Sturm sequences for a spin-1 condensate of eleven atoms

Three boson modes hold 11 atoms with n₊ = n₋, and H = Un₀n₊ + δn₊ + g(a₊†a₋†a₀² + h.c.). Enclose the two lowest levels E₀ and E₁ for
  (a) U = −2, δ = 4, g = 1
  (b) U = 3, δ = 8, g = 1
  (c) U = −1, δ = 4, g = 1
  (d) U = 2, δ = 8, g = 1

Bounds are rounded outwards (lower ones down, upper ones up), and square roots are rounded up. Percentages come from the rounded numbers as printed, and are rounded up.

(a) In the states with n₊ = k, for k = 0 to 5, H is tridiagonal, and the squared element from k to k + 1 is cₖ = g²(k + 1)²(11 − 2k)(10 − 2k). The diagonal is d = (0, −14, −20, −18, −8, 10), and c = (110, 288, 378, 320, 150). With √c ≤ (10.5, 17, 19.5, 17.9, 12.3), Gershgorin gives E₀ ≥ −56.5. Gaussian elimination writes H − E as a sum of squares, weighted by the pivots q₀ = d₀ − E and qₖ₊₁ = dₖ₊₁ − E − cₖ/qₖ. By Sylvester's law of inertia, as many are negative as there are levels below E. They are exact fractions, shown rounded:
E | pivots (rounded) | levels below E
−47.5 | 47.50, 31.18, 18.26, 8.80, 3.15, 9.94 | 0
−47.4 | 47.40, 31.08, 18.13, 8.55, 1.99, −17.88 | 1
−26.6 | 26.60, 8.46, −27.42, 22.38, 4.30, 1.75 | 1
−26.5 | 26.50, 8.35, −27.99, 22.00, 3.96, −1.42 | 2
So −47.5 < E₀ < −47.4 and −26.6 < E₁ < −26.5. E₁ − E₀ is 20.9 to within 0.5%.

(b) The diagonal is d = (0, 35, 58, 69, 68, 55), and c = (110, 288, 378, 320, 150). With √c ≤ (10.5, 17, 19.5, 17.9, 12.3), Gershgorin gives E₀ ≥ −10.5.
E | pivots (rounded) | levels below E
−4 | 4.00, 11.50, 36.96, 62.77, 66.90, 56.76 | 0
−3 | 3.00, 1.33, −155.00, 74.44, 66.70, 55.75 | 1
25 | −25.00, 14.40, 13.00, 14.92, 21.56, 23.04 | 1
26 | −26.00, 13.23, 10.23, 6.06, −10.81, 42.87 | 2
So −4 < E₀ < −3 and 25 < E₁ < 26. E₁ − E₀ is 29 to within 3.5%.

(c) The diagonal is d = (0, −5, −6, −3, 4, 15), and c = (110, 288, 378, 320, 150). With √c ≤ (10.5, 17, 19.5, 17.9, 12.3), Gershgorin gives E₀ ≥ −42.5.
E | pivots (rounded) | levels below E
−34.2 | 34.20, 25.98, 17.12, 9.12, 3.10, 0.74 | 0
−34.1 | 34.10, 25.87, 16.97, 8.82, 1.84, −32.56 | 1
−16.4 | 16.40, 4.69, −50.97, 20.82, 5.03, 1.56 | 1
−16.3 | 16.30, 4.55, −52.98, 20.44, 4.64, −1.02 | 2
So −34.2 < E₀ < −34.1 and −16.4 < E₁ < −16.3. E₁ − E₀ is 17.8 to within 0.6%.

(d) The diagonal is d = (0, 26, 44, 54, 56, 50), and c = (110, 288, 378, 320, 150). With √c ≤ (10.5, 17, 19.5, 17.9, 12.3), Gershgorin gives E₀ ≥ −10.5.
E | pivots (rounded) | levels below E
−4.7 | 4.70, 7.30, 9.22, 17.72, 42.65, 51.18 | 0
−4.6 | 4.60, 6.69, 5.53, −9.74, 93.45, 52.99 | 1
15.2 | −15.20, 18.04, 12.83, 9.34, 6.55, 11.91 | 1
15.3 | −15.30, 17.89, 12.60, 8.70, 3.93, −3.46 | 2
So −4.7 < E₀ < −4.6 and 15.2 < E₁ < 15.3. E₁ − E₀ is 19.9 to within 0.6%.